Ground-state phase diagram of the hard-core lattice gas on the Cairo pentagonal lattice

The infinite Cairo pentagonal lattice has sites (0,0), (4,4) of type A and (1,−3), (−3,−1), (3,1), (−1,3) of type B, repeated with periods (8,0) and (0,8), with metric R² = x² + y². Each site has an occupation n = 0 or 1, and H = Σ V nᵢnⱼ − Σ μ nᵢ, counting each pair once, with couplings labelled by symmetry class. No two particles may form a pair of class 1 or 2.

class | R² | example | pairs per site
1 | 8 | (5,−1) to (3,1), B–B | 1/3
2 | 10 | (0,0) to (3,1), A–B | 4/3
3 | 20 | (3,1) to (−1,3), B–B | 4/3

Bound the ground-state energy per site, E₀, for all real V₃, μ_A and μ_B.

With spatial averages θ = ⟨n⟩ and P = ⟨nᵢnⱼ⟩, the energy per site is E = −(1/3)μ_A θ_A − (2/3)μ_B θ_B + (4/3)V₃P₃. An inequality that holds in every state of a small cluster can be averaged over all the cluster's symmetry images. That makes it a linear constraint on these moments in any configuration, periodic or not. Below, a, b, c, … are the values on a cluster's sites, in order, and brackets give the classes of their pairs.

On the triangle a (3,1), b (−1,3), c (1,5) [types BBB; bc excluded; ab, ac in class 3], the integer N = b+c−a has ⟨N⟩ = θ_B and ⟨N²⟩ = 3θ_B − 4P₃, so N(N−1) ≥ 0 gives L₁ = θ_B − 2P₃ ≥ 0.
On the right triangle a (0,0), b (3,1), c (−1,3) [types ABB; ab, ac excluded; bc in 3], (a+b+c−1)(a+b+c−2) ≥ 0 gives L₂ = 1 − θ_A − 2θ_B + P₃ ≥ 0.
On the sites of L₁, (a+b+c−1)(a+b+c−2) ≥ 0 gives L₃ = 1 − 3θ_B + 2P₃ ≥ 0.
On a (1,−3), b (−3,−1), c (0,0), d (−5,1), e (3,1), f (−1,3), g (1,5) [types BBABBBB], add these lines, whose means follow the arrows:
  −c → −θ_A
  −(b + d + e + g) − 2f → −6θ_B
  2df + ae + bf + ef + eg → 6P₃
  dg − ad → 0, in a further class 7, with R² = 52
Over 40 allowed states the least sum is −2, so L₄ = 2 − θ_A − 6θ_B + 6P₃ ≥ 0.
On the sites of L₄, add:
  −2c → −2θ_A
  −(d + e + g) − 2b − 3f → −8θ_B
  2(bf + df) + ef + eg → 6P₃
  dg − ad → 0, in class 7
Over 40 allowed states the least sum is −3, so L₅ = 3 − 2θ_A − 8θ_B + 6P₃ ≥ 0.

These, with the obvious θ_A ≥ 0 and P₃ ≥ 0, enclose a polytope with 7 vertices. As E is linear, its least value at a vertex bounds E₀ from below.

vertex | k with Lₖ = 0 | θ_A | θ_B | P₃ | E
I | 1, 2 | 1 | 0 | 0 | −μ_A/3
II | 1, 3 | 0 | 1/2 | 1/4 | (V₃ − μ_B)/3
III | 1 | 0 | 0 | 0 | 0
IV | 2, 4, 5 | 1/2 | 1/4 | 0 | (−μ_A − μ_B)/6
V | 1, 2, 3, 5 | 1/4 | 1/2 | 1/4 | (4V₃ − μ_A − 4μ_B)/12
VI | 3, 4 | 0 | 1/3 | 0 | −2μ_B/9
VII | 3, 4, 5 | 1/5 | 2/5 | 1/10 | (2V₃ − μ_A − 4μ_B)/15

Periodic structures realize these:
I: particles on type A and vacancies on type B.
II: particles only where x ≡ 3 mod 4 (6-site cell).
III: the empty lattice.
IV: particles only where x − y ≡ 0, 6, 10 mod 16 (12-site cell).
V: particles only at (5,−1), (0,0), (−5,1), (7,3), (1,5), with periods (8,8), (8,−8) (12-site cell).
VI: particles only where y ≡ 1 mod 6 (18-site cell).
VII: particles only where 4x + 3y ≡ 0, 3, 9, 17, 19, 20, 21, 23, 31, 37 mod 40 (30-site cell).

As all 7 are realized, the bound is always exact. A realized vertex is a ground state wherever no adjacent vertex (in brackets) is lower:
I: μ_A ≥ 0 (III), μ_A ≥ μ_B (IV), 4V₃ + 3μ_A ≥ 4μ_B (V).
II: μ_B ≥ V₃ (III), μ_A ≤ 0 (V), μ_B ≥ 3V₃ (VI).
III: μ_A ≤ 0 (I), V₃ ≥ μ_B (II), μ_B ≤ 0 (VI).
IV: μ_B ≥ μ_A (I), 4V₃ + μ_A ≥ 2μ_B (V), 3μ_A ≥ μ_B (VI), 4V₃ + 3μ_A ≥ 3μ_B (VII).
V: 4μ_B ≥ 4V₃ + 3μ_A (I), μ_A ≥ 0 (II), 2μ_B ≥ 4V₃ + μ_A (IV), μ_A + 4μ_B ≥ 12V₃ (VII).
VI: 3V₃ ≥ μ_B (II), μ_B ≥ 0 (III), μ_B ≥ 3μ_A (IV), 6V₃ ≥ 3μ_A + 2μ_B (VII).
VII: 3μ_B ≥ 4V₃ + 3μ_A (IV), 12V₃ ≥ μ_A + 4μ_B (V), 3μ_A + 2μ_B ≥ 6V₃ (VI).

The last table starts from the box in which each moment has its own range, and admits the Lₖ by cluster size. It counts the region's vertices and those that a structure realizes. The searches whose results were kept took 0.1 s, with candidate clusters and inequalities already listed.

inequalities | vertices | realized | relative volume
none | 8 | 2 | 47.2
up to 3 sites | 6 | 5 | 1.04
up to 7 sites | 7 | 7 | 1.00